Lowest level of an octomino with free and repulsive walls

· A B C
D E F ·
G H · ·

In the union of these 8 unit squares, a particle has the energy ∫|∇ψ|² + ∮αψ², so that ∂ψ/∂n + αψ = 0 on the boundary. Here α = 1 along the top of D; and α = 0 (free, or Neumann) on every other wall. Bound the lowest eigenvalue λ, in the continuum. Also bound s = ∫ψ² over the wall with α = 1, for the normalized ground state.

Bounds are rounded outwards (lower ones down, upper ones up). Gaps and the bounds on s come from the printed numbers.

A constant ψ gives λ ≤ (1×1)/8 = 1/8. Along a straight run of squares, the energy per unit probability is at least the lowest level of an interval with the same length and end coefficients.

direction | runs | length | α at the ends | level ≥
along x | ABC, DEF | 3 | 0, 0 | 0
along x | GH | 2 | 0, 0 | 0
along y | AEH | 3 | 0, 0 | 0
along y | BF | 2 | 0, 0 | 0
along y | C | 1 | 0, 0 | 0
along y | DG | 2 | 0, 1 | 0.2899

No square's two runs are cheaper than A's, so slicing gives only λ ≥ 0.

From above, try a piecewise bilinear ψ with these corner values:

 · 15 16 17 18
 7 12 16 17 18
13 14 15 16  ·
14 15 15  ·  ·

Summed over A to H, ∫|∇ψ|² = (60 + 6 + 6 + 166 + 48 + 12 + 12 + 4)/6 = 157/3 and ∫ψ² = (7860 + 9804 + 11028 + 4840 + 7332 + 9222 + 7062 + 7834)/36 = 32491/18. The integral of ψ² is 277/3 where α = 1. So λ ≤ 2604/32491 ≤ 0.08015.

Hersch's method gives each shared edge its own number p, and adds p∫ψ² over that edge to the energy on one side and −p∫ψ² on the other, which changes nothing in total. Each square then separates into intervals with these Robin coefficients at their ends (α at walls), and λ is at least the lowest square's level. The table gives each interval's two coefficients and its ground state, with rounded constants and coordinates measured within the square, and adds up the exact levels, each rounded down.

square | x ends: ground state | y ends: ground state | level ≥
A | (0, −0.083): cosh(0.292x) | (0.157, 0): cos(0.386(1−y)) | −0.0854 + 0.1491 = 0.0637
B | (0.083, −0.065): cos(0.112x − 0.64) | (0.052, 0): cos(0.226(1−y)) | 0.0125 + 0.0511 = 0.0636
C | (0.065, 0): cos(0.252(1−x)) | (0, 0): 1 | 0.0636
D | (0, −0.414): cosh(0.691x) | (−0.149, 1): cos(0.736y + 0.20) | −0.4780 + 0.5423 = 0.0643
E | (0.414, −0.122): cos(0.469x − 0.72) | (0.01, −0.157): cosh(0.395y + 0.025) | 0.2197 − 0.1562 = 0.0635
F | (0.122, 0): cos(0.342(1−x)) | (0, −0.052): cosh(0.230y) | 0.1171 − 0.0530 = 0.0641
G | (0, −0.076): cosh(0.279x) | (0, 0.149): cos(0.377y) | −0.0780 + 0.1418 = 0.0638
H | (0.076, 0): cos(0.272(1−x)) | (0, −0.01): cosh(0.100y) | 0.0741 − 0.0101 = 0.0640

Hence λ ≥ 0.0635, set by E. Subdividing tightens this. Each row below uses the optimal p on its grid for the lower bound, and Rayleigh–Ritz with piecewise biquadratic functions for the upper one. Graded parts grow as 1:3:5:… from both ends.

parts per side | numbers p | functions | lower | upper | gap/upper | time
1 | 9 | 47 | 0.0638 | 0.0723 | 12% | 8 ms
2 equal | 50 | 157 | 0.0677 | 0.0713 | 5.0% | 10 ms
4 graded | 228 | 569 | 0.0697 | 0.0708 | 1.6% | 30 ms
8 graded | 968 | 2161 | 0.07038 | 0.07066 | 0.40% | 70 ms
16 graded | 3984 | 8417 | 0.070567 | 0.070637 | 0.099% | 0.4 s

If α = 1 is changed to β, the old ground state shows that the new level is at most 0.070637 + (β − 1)s.

β | lower | upper | hence
0.5 | 0.045150 | 0.045196 | s ≤ 0.0510
0.9 | 0.06637 | 0.06649 | s ≤ 0.0427
1.1 | 0.07431 | 0.07446 | s ≥ 0.0367
1.5 | 0.08678 | 0.08699 | s ≥ 0.0322

The best biquadratic trial state has s = 0.0398.